Partition function of an Ising antiferromagnet on a random cubic graph

Spins σ = ±1 on sites a to h have H = −ΣJσσ′ over 12 bonds.
J = −1: ac, ad, ae, bc, bd, bg, ce, dh, ef, fg, fh, gh
Bound ln Z at kT = 1.

Bounds are rounded outwards (lower ones down, upper ones up), and the gaps between them come from the printed numbers.

As a trial state, keep only the tree ad, ae, bc, bd, bg, ef, gh. Correlations multiply along it, with t = tanh(1) = 0.7616, so the other bonds' J⟨σσ⟩ are: ac via db, t³; ce via bda, −t⁴; dh via bg, t³; fg via eadb, t⁵; fh via eadbg, −t⁶. Gibbs–Bogoliubov adds (2t³ − t⁴ + t⁵ − t⁶)/T to 8 ln 2 + 7 ln cosh(1), so ln Z ≥ 9.189. Retuning the tree's correlations gives 9.599, with ae moving most, to −0.14.

If a random tree contains each bond with probability ρ, then H is the mean of tree models with couplings J/ρ, and convexity bounds ln Z from above. With the two trees
ac, ad, ae, bg, ef, fh, gh
ae, bc, bd, ce, dh, fg, gh
equally likely, ln Z ≤ 8 ln 2 + 5 ln cosh(2) + 2 ln cosh(1) ≤ 13.038. Over all 336 spanning trees, ρ is the effective resistance: 15/28 on ac, gh; 185/336 on ae, ce, fg, fh; 4/7 on bd; 209/336 on ad, bc, bg, dh; 2/3 on ef. That gives 12.924.

Any n sites can hold Σρ ≤ n − 1, and within that limit the best ρ evens out |J|/ρ. The densest part is the whole graph, with Σ|J| = 12 for seven tree bonds. So ln Z ≤ 8 ln 2 + 7 ln cosh(12/7) ≤ 12.917, whatever the signs.

Splitting Z by the relative signs of some spins merges them into one, which feels the sum of their fields. Each line bounds one branch's ln Z with its own best ρ, after any constant ΣJσσ′/T among the merged spins.
a = c: field −b − d − 2e; −1 + 7 ln 2 + ln cosh(2) + 5 ln cosh(9/5) ≤ 10.8461
a = −c: field b − d; 1 + 7 ln 2 + 5 ln cosh(8/5) + ln cosh(1) ≤ 11.0199
a = c = b: field −2d − 2e − g; −2 + 6 ln 2 + 5 ln cosh(2) ≤ 8.784
a = c = −b: field −2e + g; 6 ln 2 + ln cosh(2) + 3 ln cosh(5/3) + ln cosh(1) ≤ 8.944
a = −c = b: field −2d − g; 2 + 6 ln 2 + ln cosh(2) + 3 ln cosh(5/3) + ln cosh(1) ≤ 10.944
a = −c = −b: field g; 6 ln 2 + 2 ln cosh(3/2) + 3 ln cosh(1) ≤ 7.172
a = c = b = h: field −3d − 2e − f − 2g; −2 + 5 ln 2 + ln cosh(3) + 3 ln cosh(7/3) ≤ 8.7238
a = c = b = −h: field −d − 2e + f; −2 + 5 ln 2 + 2 ln cosh(2) + 2 ln cosh(1) ≤ 4.9834
a = c = −b = h: field −d − 2e − f; 5 ln 2 + 2 ln cosh(2) + 2 ln cosh(1) ≤ 6.9834
a = c = −b = −h: field d − 2e + f + 2g; 5 ln 2 + 3 ln cosh(7/3) + ln cosh(1) ≤ 8.8482
a = −c = b = h: field −3d − f − 2g; 2 + 5 ln 2 + ln cosh(3) + 2 ln cosh(2) + ln cosh(1) ≤ 10.8589
a = −c = b = −h: field −d + f; 2 + 5 ln 2 + 4 ln cosh(1) ≤ 7.2009
a = −c = −b = h: field −d − f; 5 ln 2 + 4 ln cosh(1) ≤ 5.2009
a = −c = −b = −h: field d + f + 2g; 5 ln 2 + 2 ln cosh(2) + 2 ln cosh(1) ≤ 6.9834
The table sums Z over these branches and those of further splits, giving each its own retuned tree for the lower bound. The spins are picked greedily for the upper bound, in an untimed search. Gaps are relative to ln Z − 8 ln 2, which by enumeration is 4.303.
spins merged | ln Z ≥ | ln Z ≤ | gap | time
ac | 9.705 | 11.630 | 45% | 0.06 s
acb | 9.731 | 11.186 | 34% | 0.1 s
acbh | 9.806 | 11.141 | 31% | 0.1 s
acbhf | 9.847 | 9.848 | 0.023% | 0.02 s

Of two rings of 3 bonds, all are frustrated; of two rings of 4 bonds, none is frustrated. Enumeration gives the levels −8 (×4), −6 (×12), −4 (×30), −2 (×60), … and ln Z = 9.848. Bethe's choice ρ = 1 gives 10.751, which the bounds already show to be too high. At other temperatures, without branching, ln Z is bounded as follows.
T | tree ≥ | exact | reweighted ≤
4 | 5.76 | 5.89 | 6.17
2 | 6.50 | 6.83 | 7.86
1/2 | 17.40 | 17.44 | 24.71
1/4 | 33.38 | 33.39 | 48.70